Is there a gap in a qubit chain with the moves 0011 ↔ 1001, 0101 ↔ 1100 and 0111 ↔ 1101 ↔ 1110?

Each site of an infinite chain has the states |0⟩, |1⟩, and H = Σhᵢ, where hᵢ acts on 4 consecutive sites as P₁ + P₂ + P₃ + P₄, with orthogonal projectors on
P₁: |0011⟩ − 3|1001⟩
P₂: 2|0101⟩ − |1100⟩
P₃: 3|0111⟩ − 2|1101⟩ − |1110⟩
P₄: the span of |0001⟩, |0100⟩, |1111⟩
Bound Δ, the infimum of the positive spectrum over all finite defects and domain walls between zero-energy states.

All bounds are rounded outwards (lower ones down, upper ones up). The percentage width comes from the printed bounds, as does the percentage after “at least”, which is rounded down.

The moves conserve the count N(1). Up to period 3, the repeating pattern on which no term acts is 0.

Upper bounds. H maps a finite defect in such patterns only to other shapes and positions of it, and any positive level among these is at least Δ. A search of hundreds of defects for low levels gave these examples:
- …000 1010001 000…, …000 11000001 000… and …000 1001000001 000… form a closed class, which stays in place. On it 10H = [[48,−4,0], [−4,33,−3], [0,−3,59]]. Here the lowest level is at most 3.169, a root of 50x³ − 700x² + 3169x − 4604.
- …000 1 000… cannot move. On it H = 2.
- …000 11 000…, …000 101 000… and …000 1001 000… form a closed class, which stays in place. On it 10H = [[13,−4,−3], [−4,28,0], [−3,0,39]]. Here the lowest level is at most 1.169, a root of 50x³ − 400x² + 969x − 666.

On 5 sites, h₁+h₂ splits the strings on which it acts into connected classes:
00001 (and 5 more with this spectrum): 1
00011 01001: [[11,−3], [−3,19]]/10, eigenvalues 1, 2
00101 01100 (and 2 more with this spectrum): [[4,−2], [−2,1]]/5, eigenvalues 0, 1
the 9 strings connected to 00111: eigenvalues 0 (×3), 0.452, 0.704, 0.921, 1.08, …
01111 10111 11011 11101 11110: [[23,0,−6,−3,0], [0,9,0,−6,−3], [−6,0,4,2,0], [−3,−6,2,5,2], [0,−3,0,2,15]]/14, characteristic polynomial x(196x⁴ − 784x³ + 1032x² − 496x + 61), eigenvalues 0, 0.184, 0.737, 1.26, 1.82
11111: 2

On 7 sites, h₁+h₂+h₃+h₄ has these lowest classes:
0000001 (and 6 more with this spectrum): 1
0000101 0001100 0100100: [[18,−4,0], [−4,13,−3], [0,−3,29]]/10, characteristic polynomial (x − 2)(25x² − 100x + 77), eigenvalues (10 − √23)/5, 2, (10 + √23)/5
0000110 0010010 (and 1 more with this spectrum): [[11,−3], [−3,19]]/10, eigenvalues 1, 2
the 29 strings connected to 0000111: eigenvalues 0.0639, 0.103, 0.228, 0.396, …
0001010 0011000 1001000: [[18,−4,0], [−4,3,−3], [0,−3,19]]/10, characteristic polynomial (x − 2)(25x² − 50x + 7), eigenvalues (5 − 3√2)/5, (5 + 3√2)/5, 2
the 35 strings connected to 0001111: eigenvalues 0.127, 0.160, 0.196, 0.234, …
0010100 0110000 (and 1 more with this spectrum): [[9,−2], [−2,1]]/5, characteristic polynomial 5x² − 10x + 1, eigenvalues (5 − 2√5)/5, (5 + 2√5)/5
the 21 strings connected to 0011111: eigenvalues 0.169, 0.183, 0.281, 0.403, …
0111111 1011111 1101111 1110111 1111011 1111101 1111110: [[51,0,−6,−3,0,0,0], [0,37,0,−6,−3,0,0], [−6,0,27,2,−6,−3,0], [−3,−6,2,14,2,−6,−3], [0,−3,−6,2,19,2,0], [0,0,−3,−6,2,33,2], [0,0,0,−3,0,2,43]]/14, eigenvalues 0.711, 1.13, 1.92, 2.53, …

A short certificate, checked exactly, is M = 0.05{h₁,h₂} + 0.1{h₂,h₃} + 0.3{h₃,h₄} + 0.25{h₄,h₅} + 0.3{h₅,h₆} + 0.1{h₁,h₃} + 0.15{h₂,h₄} + 0.3{h₃,h₅} + 0.45{h₄,h₆} + 0.35{h₁,h₄} + 0.3{h₂,h₅} + 0.35{h₃,h₆} + 0.4{h₁,h₅} + 0.6{h₂,h₆} + {h₁,h₆} + ΣᵢΣ_P aᵢ(P) Pᵢ ≥ 0, where h = ΣP:
projector | a₁, a₂, a₃, a₄, a₅, a₆ | 1 − Σa
P₁ | 0.15, 0.1, 0.2, 0.25, 0, −0.09 | 0.39
P₂ | 0.05, 0.1, 0.2, 0.25, 0.05, −0.04 | 0.39
P₃ | 0, 0.15, 0.3, 0.15, 0.05, −0.04 | 0.39
P₄ | 0.01, 0.05, 0.25, 0.2, 0.09, 0.01 | 0.39
The anticommutators have total weight 1 at each distance up to 5, as in H², and farther terms commute and have products ≥ 0. So the translates of M add up to at most H² − 0.39H, and Δ ≥ 0.39.

Lower bounds. Let εₘ be the least nonzero level of m consecutive terms with open ends. Terms more than 3 apart commute, so their products are ≥ 0, and ‖h‖ ≤ 1. Squaring the block and adding its translates, as Knabe did, then gives Δ ≥ (mεₘ − 3²)/(m − 3), which no length below makes positive. More flexibly, a semidefinite program makes Σᵢⱼhᵢhⱼ/(m − |i − j|) − γΣhᵢ/m + Y⊗1 − 1⊗Y ≥ 0 on the block, where Y acts on the excited states of m − 1 terms, within each class of strings that they connect. Over all translates Y cancels and only distant products are missing, so H² ≥ γH and Δ ≥ γ.
m | largest matrix | εₘ ≥ | in the class of | unknowns in Y | γ | seconds
4 | 35 | 0.0638 | 0000111 | 308 | 0.141 | 0.2
5 | 70 | 0.1055 | 00101000 | 1372 | 0.542 | 1
6 | 126 | 0.1055 | 001010000 | 5459 | 0.646 | 39
7 | 252 | 0.1055 | 0010100000 | – | not run | 0.2

What mattered at m = 5. Each version of that inequality is limited by a worst block state (uncertified), whose products at distance 0, 1, … add up to about the best γ, in units of its energy. With Y = 0 it has 25, 25, 25, 25, ≈0% of its energy on successive terms (averaged over degenerate states), whereas Y forces equal shares.
version | % of its energy in the leading parts of h | products by distance | γ
Y = 0 | P₂: 50, P₄: 50 | 1.000, ≈0, −1.491, ≈0, ≈0 | none
no products beyond distance 3 | P₃: 50, P₄: 20, P₂: 19, P₁: 11 | 1.000, −0.363, −0.384, 0.088 | 0.340
full | P₃: 62, P₄: 18, P₁: 13, P₂: 7 | 1.000, −0.485, −0.373, 0.287, 0.114 | 0.542

So 0.646 ≤ Δ ≤ 1.169, a width of 45% of the upper bound. The level ε₇ ≤ 0.1056, with 25, 25, 25, 25, ≈0, ≈0, ≈0% of its energy on successive terms (averaged over its degenerate states), lies at least 83% below Δ: the ends put it inside the bulk gap.